Which orbitals give the best lower bound from a few operators: one O–H σ bond and two lone pairs of silanol with its H3–O–Si–H4 dihedral at 120°

Silanol (H₄OSi, SMILES O[SiH3]), turned about its O–Si bond so that the dihedral H3–O–Si–H4 is 120° (from 60°). Bond lengths in Å: O–H3 0.95. We keep 6 electrons in 4 atom-centred combinations of RHF/6-31G* orbitals, and freeze the other 20. They are 1 = sp(O→H3), 2 = s(H3), 3 = sp(O), 4 = p(O).

Let a_p and b_p remove an up and a down electron from orbital p, and E_pq = a_p†a_q + b_p†b_q. Then H = Σ h_pq E_pq + ½ Σ (pq|rs) (E_pq E_rs − δ_qr E_ps) is defined by these rounded integrals, with h_pq = h_qp and (pq|rs) = (qp|rs) = (rs|pq). Any others are set to zero. That can drop small repulsion integrals. With that and the rounding, this H is only a model of the active space. Energies are in millihartree.
h11 = −4355, h22 = −2579, h33 = −3924, h44 = −3709, h12 = −417, h13 = −239, h23 = −113
(11|11) = 1057, (11|22) = 555, (11|33) = 736, (11|44) = 747, (22|22) = 797, (22|33) = 406, (22|44) = 421, (33|33) = 833, (33|44) = 668, (44|44) = 721
(12|12) = 19, (13|13) = 67, (14|14) = 71, (23|23) = 11, (24|24) = 7, (34|34) = 61
(11|12) = −8, (11|13) = 51, (11|23) = −2, (22|12) = 38, (22|13) = 23, (22|23) = −40, (33|12) = −26, (33|13) = 42, (33|23) = 27, (44|12) = −16, (44|13) = 18, (44|23) = 13
(12|13) = 2, (12|23) = −5, (13|23) = −5, (14|24) = 5, (14|34) = 29, (24|34) = 6

E₀ is the lowest energy of this finite-basis H for 6 electrons with total spin 0. ⟨H⟩ is linear in the moments γ_pq = ⟨E_pq⟩ and Γ(pq|rs) = ⟨E_pq E_rs⟩ − δ_qr γ_ps, the spin-free one- and two-electron reduced density matrices (RDMs). As H is real, we can take the state to be real, with γ_pq = γ_qp and Γ(pq|rs) = Γ(rs|pq) = Γ(qp|sr). Minimizing ⟨H⟩ over all values of the moments that meet a chosen set of necessary conditions is a semidefinite program, and gives a lower bound (the variational 2-RDM method, or bootstrap).

Our operators are the excitations E_pq, the triplet excitations M_pq = √6 b_p†a_q, the singlet pairs S_pq = b_q a_p + b_p a_q, the triplet pairs T_pq = √6 a_q a_p, the hole pairs S† and T†, and c_p = √2 a_p and c†. The square roots only clear fractions. Averaging a state over all directions of its spin leaves γ and Γ unchanged, so we always do so, for trial states too. Then γ and Γ determine the averages of our operators' products. Normal ordering gives
⟨E_pq†E_rs⟩ = δ_pr γ_qs + Γ(qp|rs)
⟨M_pq†M_rs⟩ = 3δ_pr γ_qs − Γ(qp|rs) − 2Γ(qs|rp)
⟨S_pq†S_rs⟩ = Γ(pr|qs) + Γ(ps|qr)
⟨c_p†c_q⟩ = γ_pq
For holes, replace γ_pq by 2δ_pq − γ_pq, and add 2δ_pq w_rs + 2δ_rs w_pq − δ_ps w_rq − δ_rq w_ps to each Γ(pq|rs), where w = δ − γ.

The N-representability conditions that we impose are:
- Sum rules, two for the number of electrons and one for the total spin: R = Σ γ_pp − 6, R_pq = Σ_r Γ(pq|rr) − 5γ_pq and V_pq = Σ_r Γ(pr|rq) + γ_pq are zero.
- Box bounds: 0 ≤ γ_pp ≤ 2, 0 ≤ Γ(pp|qq) ≤ 4, and any other γ is within ±1 and Γ within ±2.
- ⟨A†A⟩ ≥ 0 for each single operator A above.
- The square O†O has ⟨O†O⟩ ≥ 0 for every real combination O of the operators in a chosen basis, so that their moment matrix ⟨A†B⟩ is positive semidefinite. It has a block for each type of operator, and the constant 1 counts as type E. Complete blocks give the P (S, T), Q (S†, T†) and G (E, M) conditions. With only two holes, Q alone would already be exact.

This H is small enough to diagonalize, so we do that first. To make a trial state, we take the main kets of the exact lowest state, and optimize and round their amplitudes. This trial state, which we don't normalize, gives an upper bound. In its kets, pq creates the singlet pair a_p†b_q† + a_q†b_p†, and pp creates a_p†b_p†.
ψ = 200|11 33 44⟩ + 157|12 33 44⟩ + 83|22 33 44⟩ − 5|11 22 44⟩ − 5|13 22 44⟩ − 4|11 22 33⟩
Its energy is U ≈ −13952.609, and its correlation energy, counted from the determinant of its most occupied natural orbitals, is 16.5. The orbitals hold 1.34, 0.66, 2.00 and 2.00 electrons. By the gap we mean U minus the lower bound, and by a gain or loss a rise or fall of the lower bound. We also solve with complete blocks beforehand, and use that bound and E₀ to judge our progress and decide when to stop.

We start with an empty basis. The bound is then −15776.

A complete block is the same condition in any orbitals, but a few operators are not, and nor are the box bounds. We add up to 13 operators in these orbitals, and then start again in delocalized orbitals and localized orbitals that span the same space. To set that budget, we made a first run in each set of orbitals, not shown here. Each could go past 13 operators while its gap was still large, but had to stop once it had 25 or more. They added 13, 19 and 21 respectively. We took the smallest number, but at least 13. At each step we look for single operators or small groups that would rule out the current minimizer, and shortlist them, mainly by cheap estimates that use ψ. We try each candidate by solving again, and keep the one that raises the bound most per operator. Those that we show or work through are picked afterwards: the winner, and a sample that favours large gains and violations. Choices are made before rounding, and ties or very near ties are broken arbitrarily. Gains, losses and computed bounds follow from the rounded gaps, so a very small gain or loss shows as zero. Moments, matrix entries, weights and other diagnostics are each rounded from unrounded values, so they can disagree in the last digits, or show as zero when small. Numbers are computed in floating point unless they are called proved. Proved bounds are rounded outwards, and the windows between them come from the printed numbers, as do percentages. By the minimizer we mean the optimal moments, taken near their analytic centre if they aren't unique.

The dual solution is a certificate: it writes ⟨H⟩ as the bound plus nonnegative terms, such as weighted squares. A term's slack is its value in ψ, so the slacks add up to the gap and show where the bound, or ψ, falls short. In a tight certificate, an operator's square can therefore have a large weight only if the operator nearly annihilates ψ. A certificate's split into squares isn't unique, so squares that we quote in different places can come from different splits.

Step 1. The gap is 1823. We try 22 candidates, and show 8.
(a) The minimizer has Γ(22|23) = 2 (0.02 in ψ; coefficient −80 in ⟨H⟩, counting every term with this moment), γ22 = 0 (0.66 in ψ), Γ(22|22) = 0, Γ(22|33) = 0 and Γ(23|32) = 0. For O = M22 + M32,
⟨O†O⟩ = [3γ22 − 3Γ(22|22)] + [3γ22 − 2Γ(22|33) − Γ(23|32)] − 6Γ(22|23) = 0.00 + 0.00 − 12.00 = −12.00, against 1.4 in ψ.
Adding M22 and M32 would constrain Γ(22|23), whose box-bound term has slack 258. They gain 265.
(b) The minimizer has Γ(14|14) = −2 (−0.01 in ψ; coefficient 71 in ⟨H⟩), γ11 = 2 (1.34 in ψ), γ44 = 2, Γ(11|11) = 2 and Γ(44|44) = 2. For O = S11† + S44†,
⟨O†O⟩ = [4 − 4γ11 + 2Γ(11|11)] + [4 − 4γ44 + 2Γ(44|44)] + 4Γ(14|14) = 0.00 + 0.00 − 8.00 = −8.00, against 0.26 in ψ.
Adding S11† and S44† would constrain Γ(14|14), whose box-bound term has slack 142. They gain 142.
(c) For O = S22 − S23,
⟨O†O⟩ = 2Γ(22|22) + [Γ(22|33) + Γ(23|32)] − 4Γ(22|23) = 0.00 + 0.00 − 8.00 = −8.00, against 0.88 in ψ.
Adding S22 and S23 would constrain Γ(22|23), whose box-bound term has slack 258. They gain 265.
Gains from other candidates: E14, E34 and E43 → 373; M11 and M13 → 48; M11 and M21 → 152; M32 and M33 → 52; M34 and M41 → 116.
We keep M22 and M32.

In tables, O combines the new operators, and perhaps some already in the basis, so that its square has a negative average at the minimizer.

Step 2. The gap is 1558. We try 22 candidates, and show 8.
Terms with most slack, taking at most one from each block: 71(2 + Γ(14|14)) has 142; 68(2 + Γ(14|43)) has 136; 67(2 + Γ(13|13)) has 133.
The off-diagonal moments that lower the minimizer's energy most, relative to ψ, are γ13 = 0.67 (−0.01 in ψ; coefficient −478 in ⟨H⟩), Γ(11|13) = −2 (0.00 in ψ; coefficient 102 in ⟨H⟩), γ23 = 0.67 (0.02 in ψ; coefficient −226 in ⟨H⟩) and Γ(14|14) = −2 (−0.01 in ψ; coefficient 71 in ⟨H⟩).
add | O | ⟨O†O⟩ | in ψ | gain
E14, E34, E41 | E14 + E34 + E41 | −12 | 0.7 | 394
M12 | M12 + M32 | −12 | 0.5 | 199
M13 | M13 + M22 | −12 | 3.5 | 83
M14, M34, M42 | M42 − 0.8 M14 − 0.8 M34 | −22 | 1.4 | 102
M23 | M32 − 0.6 M23 | −5.0 | 1.4 | 28
M31 | M22 + M31 | −12 | 1.5 | 83
S11†, S33†, S44† | S11† + S33† + S44† | −24 | 0.2 | 398
S13†, S44† | S13† + S44† | −8.0 | <0.01 | 116
We keep M12, which moves an electron from s(H3) to sp(O→H3) and flips its spin.

Steps 3 to 8, showing only what we keep:
step | gap | add | O | ⟨O†O⟩ | in ψ | gain
3 | 1359 | S11†, S33†, S44† | S11† + S33† + S44† | −24 | 0.2 | 398
4 | 961 | S13† | S13† + S44† | −8.0 | <0.01 | 153
5 | 808 | M11, M21, M31 | M12 − M31 − 0.8 M21 − 0.4 M11 | −31 | 2.0 | 611
6 | 197.1 | S12† | S44† + 0.9 S12† | −6.4 | 0.88 | 101.2
7 | 95.9 | S23† | S23† + S44† | −8.0 | <0.01 | 59.3
8 | 36.6 | S22† | S44† + 0.8 S22† | −5.3 | 1.0 | 36.1

With 13 operators added, the bound is −13953.157 and the gap is 0.548.

The sum-of-squares certificate for the conditions that we chose, rounded to rational numbers and verified in exact arithmetic, proves E₀ ≥ −13953.158. These are some of its main squares:
weight | operator | slack
104 | M22 + 0.88 M12 + 0.4 M31 + 0.28 M11 + … | 0.11
80 | M11 + 0.86 M21 + 0.38 M31 + 0.18 M12 + … | 0.05
21 | M32 − 0.85 M12 − 0.5 M31 − 0.31 M21 | 0.14
The operator M22 + 1.4 M12 puts an electron into the bonding combination of s(H3) and sp(O→H3), φ2 + 1.4φ1 (where φ_p is orbital p), which already holds 1.99 electrons. So its square averages to only 0.11 in ψ, against 1.5 for M22 alone.
The operator M11 + 0.7 M21 puts an electron into the bonding combination of sp(O→H3) and s(H3), φ1 + 0.7φ2, which already holds 1.99 electrons. So its square averages to only 0.020 in ψ, against 1.5 for M11 alone.
To see why M12 and M21 go together, note that M12|22 33 44⟩ = −M21|11 33 44⟩. These kets have amplitudes 83 and 200 in ψ, so they cancel in M12 + 0.41 M21. Its square averages to 0.0016 in ψ, against 0.43 for M12 alone.

With the trial state, we have proved −13953.158 ≤ E₀ ≤ −13952.609, a window of 0.549, or 3.3% of ψ's correlation energy. Our earlier diagonalization gave E₀ ≈ −13952.635, so the lower bound is off by 0.523 and the upper by 0.026.

Now take delocalized orbitals. In terms of the first set of orbitals χ, they are:
1 = σ(O–H3) + sp(O) ≈ 0.76χ1 + 0.52χ2 + 0.39χ3
2 = σ(O–H3) − sp(O) ≈ 0.33χ1 + 0.22χ2 − 0.92χ3
3 = p(O) ≈ χ4
4 = σ*(O–H3) ≈ 0.57χ1 − 0.82χ2
The integrals are rounded afresh, so E₀ may change a little:
h11 = −4320, h22 = −3778, h33 = −3709, h44 = −2760, h12 = 84, h14 = −647, h24 = −221
(11|11) = 844, (11|22) = 655, (11|33) = 649, (11|44) = 697, (22|22) = 732, (22|33) = 647, (22|44) = 554, (33|33) = 721, (33|44) = 540, (44|44) = 692
(12|12) = 94, (13|13) = 76, (14|14) = 152, (23|23) = 41, (24|24) = 61, (34|34) = 23
(11|12) = 12, (11|14) = 131, (11|24) = −3, (22|12) = −59, (22|14) = 123, (22|24) = 65, (33|12) = −29, (33|14) = 146, (33|24) = 61, (44|12) = 57, (44|14) = 29, (44|24) = −26
(12|14) = −38, (12|24) = −10, (13|23) = −20, (13|34) = 31, (14|24) = 59

As before, we first diagonalize H, solve with complete blocks, and make a trial state:
ψ = 500|11 22 33⟩ − 33|22 33 44⟩ − 18|11 33 44⟩ + 17|12 33 44⟩ − 6|11 22 44⟩ − 3|14 22 33⟩
Its energy is U ≈ −13951.479, and its correlation energy, counted from its first ket, is 16.5. The orbitals hold 1.99, 2.00, 2.00 and 0.02 electrons, each rounded separately.

With the same starting basis, the bound is −17841.

Steps 1 to 3, showing only what we keep:
step | gap | add | O | ⟨O†O⟩ | in ψ | gain
1 | 3890 | S12, S14, S24, S44 | S14 + S24 − S44 − 0.9 S12 | −44 | 1.4 | 1940
2 | 1950 | S11 | S11 − S24 + S44 | −12 | 3.5 | 572
3 | 1378 | S22 | S14 − S22 − S44 | −12 | 3.7 | 222

Step 4. The gap is 1156. We try 22 candidates, and show 7.
Terms with most slack: the square of S11 + 0.84 S44 + 0.59 S22 + 0.53 S12 + … with weight 41 has 214; 76(2 + Γ(13|13)) has 152.
(a) The minimizer has Γ(13|13) = −2 (0.00 in ψ; coefficient 76 in ⟨H⟩), γ11 = 2, γ33 = 1.99 and Γ(13|31) = −1.99. For O = E13 + E31,
⟨O†O⟩ = [γ33 + Γ(13|31)] + [γ11 + Γ(13|31)] + 2Γ(13|13) = 0.00 + 0.01 − 4.00 = −3.99, against 0.01 in ψ.
Adding E13 and E31 would constrain Γ(13|13), whose box-bound term has slack 152. They gain 152.
(b) The minimizer has Γ(11|11) = 2 and Γ(33|33) = 1.99. For O = S11† + S33†,
⟨O†O⟩ = [4 − 4γ11 + 2Γ(11|11)] + [4 − 4γ33 + 2Γ(33|33)] + 4Γ(13|13) = 0.00 + 0.02 − 8.00 = −7.98, against 0.02 in ψ.
Adding S11† and S33† would constrain Γ(13|13), whose box-bound term has slack 152. They gain 152.
(c) The minimizer has Γ(12|12) = −2 (0.00 in ψ; coefficient 94 in ⟨H⟩), Γ(23|23) = −2 (0.00 in ψ; coefficient 41 in ⟨H⟩) and Γ(22|22) = 2. For O = S11 + S22 + S33,
⟨O†O⟩ = 2Γ(11|11) + 2Γ(22|22) + 2Γ(33|33) + 4Γ(12|12) + 4Γ(13|13) + 4Γ(23|23) = 4.00 + 4.00 + 3.98 − 8.00 − 8.00 − 8.00 = −12.02, against 12 in ψ.
Adding S33 would constrain Γ(13|13), Γ(13|43), Γ(23|23), Γ(13|23) and Γ(34|34), whose box-bound terms have slack 152 + 124 + 82 + 80 + 45 = 483. It gains 360.
Gains from other candidates: E12 and E21 → 210; M11 and M12 → 140; M13 and M31 → 152; S22† and S33† → 82.
We keep S33, which takes a singlet pair from p(O).

Step 5. The gap is 796. We try 22 candidates, and show 8.
Terms with most slack: the square of S11 + 0.41 S22 + 0.35 S12 + 0.34 S33 + … with weight 59 has 304; 54(2 + Γ(14|22)) has 106; 32(2 + Γ(24|33)) has 65.
Off the diagonal, the energy is lowered most by Γ(14|33) = −2 (−0.02 in ψ; coefficient 292 in ⟨H⟩), Γ(14|22) = −2 (−0.02 in ψ; coefficient 246 in ⟨H⟩), Γ(24|33) = −2 (0.00 in ψ; coefficient 122 in ⟨H⟩) and Γ(14|42) = −2 (0.01 in ψ; coefficient 118 in ⟨H⟩).
add | O | ⟨O†O⟩ | in ψ | gain
E11, E21 | E21 + 0.3 E11 | −0.49 | 0.36 | 143
M11, M12 | M11 − M12 | −13 | 0.1 | 159
M11, M21 | M11 − M21 | −8.5 | <0.01 | 196
M12, M21 | M12 − M21 | −12 | 0.1 | 128
M13, M23, M32 | M23 + 0.9 M13 + 0.9 M32 | −27 | 0.1 | 110
S11†, S12† | S11† + S12† | −8.9 | 0.04 | 159
S11†, S22† | S11† + S22† | −8.0 | 0.04 | 128
T12†, T14† | T12† − T14† | −8.0 | 0 | 53
We keep M11 and M21. Since M21 puts an electron into the nearly full σ(O–H3) − sp(O), it nearly annihilates ψ, and its square averages to only 0.0077 there. The new certificate has M21 in the square of M11 − 0.56 M21, with weight 44.

Steps 6 to 9, showing only what we keep:
step | gap | add | O | ⟨O†O⟩ | in ψ | gain
6 | 600 | M14 | M11 + M14 | −5.5 | 0.04 | 102
7 | 498 | M12 | M12 − M21 | −11 | 0.1 | 182
8 | 316 | M33 | M14 − M33 | −4.8 | 0.03 | 91
9 | 225.3 | M24 | M24 − M33 | −6.4 | 0.01 | 33.8

With 13 operators added, the bound is −14143.0 and the gap is 191.5.

The sum-of-squares certificate for the conditions that we chose, rounded to rational numbers and verified in exact arithmetic, proves E₀ ≥ −14143.1. These are some of its main squares:
weight | operator | slack
313 | S44 − 0.15 S14 − 0.13 S24 + 0.12 S11 + … | 5
98 | S24 + 0.71 S14 + 0.08 S22 − 0.04 S11 + … | 4
61 | M14 + 0.42 M12 − 0.29 M33 + 0.11 M21 + … | 2
Note that S44|22 33 44⟩ = S11|11 22 33⟩. These kets have amplitudes −33 and 500 in ψ, so they cancel in S44 + 0.066 S11. Its square averages to 0.015 in ψ, against 0.032 for S44 alone.

With the trial state, we have proved −14143.1 ≤ E₀ ≤ −13951.4, a window of 191.7, or 12 times ψ's correlation energy. Our earlier diagonalization gave E₀ ≈ −13951.5, so the lower bound is off by 191.6 and the upper by 0.1.

Now take localized orbitals. In terms of the first set of orbitals χ, they are:
1 = σ(O–H3) ≈ 0.82χ1 + 0.57χ2
2 = sp(O) ≈ χ3
3 = p(O) ≈ χ4
4 = σ*(O–H3) ≈ 0.57χ1 − 0.82χ2
The integrals are rounded afresh, so E₀ may change a little:
h11 = −4173, h22 = −3925, h33 = −3709, h44 = −2760, h12 = −255, h14 = −681, h24 = −55
(11|11) = 842, (11|22) = 605, (11|33) = 628, (11|44) = 716, (22|22) = 834, (22|33) = 668, (22|44) = 535, (33|33) = 721, (33|44) = 540, (44|44) = 692
(12|12) = 44, (13|13) = 55, (14|14) = 180, (23|23) = 61, (24|24) = 32, (34|34) = 23
(11|12) = 25, (11|14) = 94, (11|24) = 40, (22|12) = 48, (22|14) = 164, (22|24) = 4, (33|12) = 20, (33|14) = 158, (33|24) = 2, (44|12) = 13, (44|14) = 16, (44|24) = 35
(12|14) = 20, (12|24) = 28, (13|23) = 27, (13|34) = 29, (14|24) = −7, (23|34) = 12

As before, we first diagonalize H, solve with complete blocks, and make a trial state:
ψ = 500|11 22 33⟩ − 43|22 33 44⟩ − 8|11 33 44⟩ − 6|11 22 44⟩ − 6|12 33 44⟩ − 3|14 22 33⟩
Its energy is U ≈ −13949.383, and its correlation energy, counted from its first ket, is 16.4. The orbitals hold 1.98, 2.00, 2.00 and 0.02 electrons.

With the same starting basis, the bound is −17091.

Step 1. The gap is 3142. We try 22 candidates, and show 10.
(a) The minimizer has Γ(14|22) = −2 (−0.02 in ψ; coefficient 328 in ⟨H⟩), Γ(12|24) = −2 (0.01 in ψ; coefficient 56 in ⟨H⟩), γ11 = 2, γ14 = 0, γ44 = 0, Γ(11|22) = 4, Γ(12|21) = −2, Γ(22|44) = 0 and Γ(24|42) = 0. For O = M21 − M24,
⟨O†O⟩ = [3γ11 − 2Γ(11|22) − Γ(12|21)] + [3γ44 − 2Γ(22|44) − Γ(24|42)] − 2[3γ14 − Γ(12|24) − 2Γ(14|22)] = 0.00 + 0.00 − 12.00 = −12.00, against less than 0.1 in ψ.
Adding M21 and M24 would constrain Γ(12|24) and Γ(14|22), whose box-bound terms have slack 172 + 122 = 294. They gain 278.
(b) The minimizer has Γ(14|44) = 2 (0.00 in ψ; coefficient 32 in ⟨H⟩), Γ(14|41) = 0 and Γ(44|44) = 0. For O = E14 − E44,
⟨O†O⟩ = [γ44 + Γ(14|41)] + [γ44 + Γ(44|44)] − 2Γ(14|44) = 0.00 + 0.00 − 4.00 = −4.00, against 0.05 in ψ.
Adding E14 and E44 would constrain Γ(14|44), whose box-bound term has slack 410. They gain 615.
(c) The minimizer has Γ(24|44) = −2 (0.00 in ψ; coefficient 70 in ⟨H⟩) and Γ(14|44) = 2 (0.00 in ψ; coefficient 32 in ⟨H⟩). For A = S44, B = S14, C = S24 and D = S11,
⟨A†A⟩ = 2Γ(44|44) = 0
⟨A†B⟩ = 2Γ(14|44) = 4, ⟨B†B⟩ = Γ(11|44) + Γ(14|41) = 0
⟨A†C⟩ = 2Γ(24|44) = −4, ⟨B†C⟩ = Γ(12|44) + Γ(14|42) = 3.20, ⟨C†C⟩ = Γ(22|44) + Γ(24|42) = 0
⟨A†D⟩ = 2Γ(14|14) = −4, ⟨B†D⟩ = 2Γ(11|14) = 4, ⟨C†D⟩ = 2Γ(12|14) = −4, ⟨D†D⟩ = 2Γ(11|11) = 4
So O = A − 0.9B + 0.9C + 0.8D has ⟨O†O⟩ = −35, against 2.1 in ψ.
Adding S11, S14, S24 and S44 would constrain Γ(14|44), Γ(14|14), Γ(12|44), Γ(11|14) and 2 more, whose box-bound terms have slack 410 + 329 + 146 + 98 + 104 = 1087. They gain 1444.
Gains from other candidates: M14 and M44 → 615; M21 and M22 → 102; M21, M22 and M24 → 505; M31 and M34 → 230; S14 and S44 → 615; S11†, S22†, S33† and S44† → 774; S12†, S22† and S33† → 332.
We keep S11, S14, S24 and S44. The new certificate has S11 in the square of S44 − 0.86 S14 + 0.27 S11 + 0.22 S24, with weight 165, and its cross terms with S11 supply all of the coefficient 180 of Γ(14|14) in ⟨H⟩.

Step 2. The gap is 1698. We try 22 candidates, and show 9.
Terms with most slack: 198(1 − γ12) has 198; 61(2 + Γ(23|23)) has 122.
Off the diagonal, the energy is lowered most by Γ(14|22) = −2 (−0.02 in ψ; coefficient 328 in ⟨H⟩), Γ(14|33) = −2 (−0.02 in ψ; coefficient 316 in ⟨H⟩) and γ12 = 1 (0.00 in ψ; coefficient −510 in ⟨H⟩).
add | O | ⟨O†O⟩ | in ψ | gain
M11, M21, M24 | M11 + 0.7 M21 − 0.7 M24 | −17 | <0.1 | 193
M11, M21, M42 | M11 + M21 − 0.7 M42 | −26 | 2.9 | 293
M11, M24 | M11 − M24 | −12 | <0.1 | 99
M12, M14 | M12 − M14 | −14 | 0.1 | 213
S22 | S14 + S22 + S44 | −12 | 3.9 | 249
S22, S33 | S14 + 0.7 S22 + 0.7 S33 | −11 | 3.9 | 616
S33 | S14 + S24 + S33 | −12 | 4.0 | 211
S12†, S14†, S33† | S12† + S14† + S33† | −25 | <0.1 | 375
c1†, c2† | c1† + c2† | −2.0 | 0.01 | 199
We keep S22 and S33.

Steps 3 to 6, showing only what we keep:
step | gap | add | O | ⟨O†O⟩ | in ψ | gain
3 | 1082 | S12 | S12 + 0.8 S14 − 0.8 S44 | −11 | 1.9 | 188
4 | 894 | c1†, c2† | c1† + c2† | −2.0 | 0.01 | 260
5 | 634 | c4† | c1† − 0.3 c4† | −0.28 | 0.19 | 99
6 | 535 | E31, E32, E34 | E31 + E32 + E34 | −12 | <0.1 | 230

With 13 operators added, the bound is −14254 and the gap is 305.

For a proof in whole numbers, we take the conditions that we chose, and leave out operators or split blocks wherever that loses little. We then search for whole numbers near their sum-of-squares certificate for 2⟨H⟩, by lattice reduction and simulated annealing. Each Gram matrix Z below is given by its lower triangle. It is positive semidefinite, since in Gaussian elimination every pivot is positive, and so Σ Z_AB ⟨A†B⟩ ≥ 0.

E31: 234
E34: 14 207
E32: 54 59 53
Pivots: 234, 206, 25

S14: 524
S44: −164 212
S11: −86 90 60
S24: −14 50 20 45
S12: 75 −7 5 12 37
S33: 29 12 27 12 27 35
S22: 28 16 22 19 28 30 29
Pivots: 524, 161, 21, 32, 16, 0.32, 0.01

c1†: 1554
c2†: 364 967
c4†: −160 109 41
Pivots: 1554, 882, 0.19

Single squares, with |O|² = O†O: 123|S11†|²
Sum rules: −3758 R + 542 R11 + 80 R12 + 632 R14 + 659 R22 + 10 R24 + 714 R33 + 366 R44 − 66 V11 + 88 V14 + 117 V22 − 70 V24 − 63 V33 − 98 V44
Subtract the averages of all these from 2⟨H⟩. For example, these coefficients of 2⟨H⟩ split as follows:
γ12: −1020 = 108 (E) − 728 (c†) − 400 (sum rules)
γ14: −2724 = 28 (E) + 320 (c†) − 3072 (sum rules)
Γ(11|14): 376 = −344 (S) + 720 (sum rules)
Γ(12|21): 88 = 37 (S) + 51 (sum rules)
Γ(13|31): 110 = 234 (E) − 129 (sum rules) + 5 (remainder)
Γ(14|14): 360 = 360 (S)
Γ(14|22): 656 = 24 (S) + 632 (sum rules)
Γ(14|33): 632 = 632 (sum rules)
Γ(23|32): 122 = 53 (E) + 54 (sum rules) + 15 (remainder)
The remainder is −28164 − 27γ33 − 28Γ(11|22) + 2Γ(13|13) + 5Γ(13|31) − 37Γ(22|33) + 2Γ(23|23) + 15Γ(23|32) − 2Γ(24|33) − 2Γ(34|34), which by the box bounds is at least −28534.
So E₀ ≥ −28534/2. The computed bound was −14254, so this shorter proof gives up 13.

With the trial state, we have proved −14267 ≤ E₀ ≤ −13949, a window of 318, or 19 times ψ's correlation energy. Our earlier diagonalization gave E₀ ≈ −13949.4, so the lower bound is off by 317.6 and the upper by 0.4.

Each set of orbitals has its own trial state, and complete blocks would leave them gaps of 0.026, 0.008 and 0.007. So to compare them, we give how far each gap is above that:
operators added, at most | atom-centred orbitals | delocalized orbitals | localized orbitals
0 | 1823 | 3890 | 3142
3 | 1359 | 3890 | 3142
5 | 1359 | 1378 | 1698
8 | 808 | 796 | 894
10 | 197.1 | 498 | 535
13 | 0.522 | 191.5 | 305